Quantum Max Cut on a graph with 9 vertices and 12 edges

On 9 qubits, hᵢⱼ = (1 − SWAPᵢⱼ)/2 projects on a singlet. Bound the top eigenvalue λ of Σ hᵢⱼ over the 12 edges 1–2, 1–5, 2–3, 3–4, 4–5, 4–7, 5–6, 6–7, 6–8, 7–8, 7–9, 8–9.

Bounds are rounded outwards (lower ones down, upper ones up). Percentages come from the printed bounds, and the share of λ that the matching achieves is rounded down.

Any state's score bounds λ from below. A maximum cut, {1,3,4,6,9} | {2,5,7,8}, misses 3–4, 7–8, and scores 10/2 as a product state. Singlets on the matching 1–5, 3–4, 6–8, 7–9 leave 1/4 on the other edges, and score 4 + 8/4 = 6.

From above, a star of d edges has Σh ≤ (d+1)/2, so the positive parts of 2⟨h⟩ − 1 form a fractional matching. Its dual, yᵢ + yⱼ ≥ 1 with y = 1/2 on every vertex, gives λ ≤ (12 + 4.5)/2 = 8.25.

Squares of Hermitian operators are nonnegative, and expand by h² = h and {hᵢⱼ, hᵢₖ} = (hᵢⱼ + hᵢₖ − hⱼₖ)/2.
  (3 − 2(h₁₂ + h₁₅))² = 9 − 6(h₁₂ + h₁₅) − 2h₂₅, weight 13
  (3 − 2(h₁₂ + h₂₃))² = 9 − 6(h₁₂ + h₂₃) − 2h₁₃, weight 30
  (3 − 2(h₂₃ + h₃₄))² = 9 − 6(h₂₃ + h₃₄) − 2h₂₄, weight 13
  (5 − 3(h₃₄ + h₄₇) − 2h₄₅)² = 25 − 13.5(h₃₄ + h₄₇) − 10h₄₅ − 3(h₃₅ + h₅₇) − 4.5h₃₇, weight 13
  (5 − 3h₁₅ − 2(h₄₅ + h₅₆))² = 25 − 15h₁₅ − 11(h₄₅ + h₅₆) − 3(h₁₄ + h₁₆) − 2h₄₆, weight 12
  (7 − 3h₅₆ − 4(h₆₇ + h₆₈))² = 49 − 21h₅₆ − 26(h₆₇ + h₆₈) − 6(h₅₇ + h₅₈) − 8h₇₈, weight 6
  (2 − (h₄₇ + h₆₇ + h₇₉))² = 4 − 2(h₄₇ + h₆₇ + h₇₉) − 0.5(h₄₆ + h₄₉ + h₆₉), weight 41
  (3 − 2(h₆₈ + h₈₉) − h₇₈)² = 9 − 5(h₆₈ + h₈₉) − 3h₇₈ − (h₆₇ + h₇₉) − 2h₆₉, weight 20
  (3 − 2(h₇₈ + h₇₉ + h₈₉))² = 9 − 6(h₇₈ + h₇₉ + h₈₉), weight 26
The weighted sum is ≥ 0, with constant 13×9 + 30×9 + 13×9 + 13×25 + 12×25 + 6×49 + 41×4 + 20×9 + 26×9 = 2001. Dropping non-edges, each coefficient of −h should reach 258:
  1–2: 13×6 + 30×6 = 258
  1–5: 13×6 + 12×15 = 258
  2–3: 30×6 + 13×6 = 258
  3–4: 13×6 + 13×13.5 = 253.5, short by 4.5
  4–5: 13×10 + 12×11 = 262
  4–7: 13×13.5 + 41×2 = 257.5, short by 0.5
  5–6: 12×11 + 6×21 = 258
  6–7: 6×26 + 41×2 + 20×1 = 258
  6–8: 6×26 + 20×5 = 256, short by 2
  7–8: 6×8 + 20×3 + 26×6 = 264
  7–9: 41×2 + 20×1 + 26×6 = 258
  8–9: 20×5 + 26×6 = 256, short by 2
Since h ≤ 1, λ ≤ (2001 + 9)/258 < 7.7907.

Diagonalization certifies 7.06167 ≤ λ ≤ 7.06168. Measured from the lower end, the stars are 17% off and these squares 10%. At level k of a hierarchy, a semidefinite program finds the best sum of squares of degree-k polynomials in Paulis or swaps:
  Pauli level 1 (36 moments): λ ≤ 9.7701, 38% off
  swap level 1 (414 moments): λ ≤ 7.2686, 2.9% off
  Pauli level 2 (414 moments, 0.2 s): λ ≤ 7.1448, 1.2% off
  swap level 1 plus products of two edges (1049 moments, 1 s): λ ≤ 7.06168, <0.001% off

Uncertified ⟨h⟩ at swap level 1 (in brackets, the top eigenstate): 0.68 (0.69) on 1–2, 0.63 (0.43) on 1–5, 0.68 (0.75) on 2–3, 0.62 (0.39) on 3–4, 0.56 (0.71) on 4–5, 0.69 (0.72) on 4–7, 0.66 (0.67) on 5–6, 0.60 (0.63) on 6–7, 0.66 (0.60) on 6–8, 0.08 (0.07) on 7–8, 0.62 (0.53) on 7–9, 0.78 (0.87) on 8–9. The relaxation puts 12.178 on the 36 pairs within {1…9}, where a total spin ≥ 1/2 allows (9 − 1)(9 + 3)/8 = 12. That constraint alone gives 7.2317, closing 18% of the gap. Summed before rounding, the relaxation puts 3.174 on 1–2, 1–5, 2–3, 3–4, 4–5, whose top eigenvalue is ≈ 3.118. That constraint alone gives 7.2567, closing 6% of the gap.

Total spin 9/2 scores 0. For each lower total spin S, the top eigenvalue, and its bound from swap level 1 with ⟨hS²⟩ = S(S+1)⟨h⟩ imposed:
  S = 7/2, irrep [8,1], dimension 9 − 1 = 8: 2.787; bound 2.788
  S = 5/2, irrep [7,2], dimension 36 − 9 = 27: 4.723; bound 4.886
  S = 3/2, irrep [6,3], dimension 84 − 36 = 48: 6.173; bound 6.410
  S = 1/2, irrep [5,4], dimension 126 − 84 = 42: 7.062; bound 7.217
Only S = 1/2 has a bound reaching λ.

By the printed squares alone, the matching achieves 6/7.7907 ≥ 77.0% of λ. With an integral matching the star formula would read (12 + 4)/2 = 8, and the squares prove that too.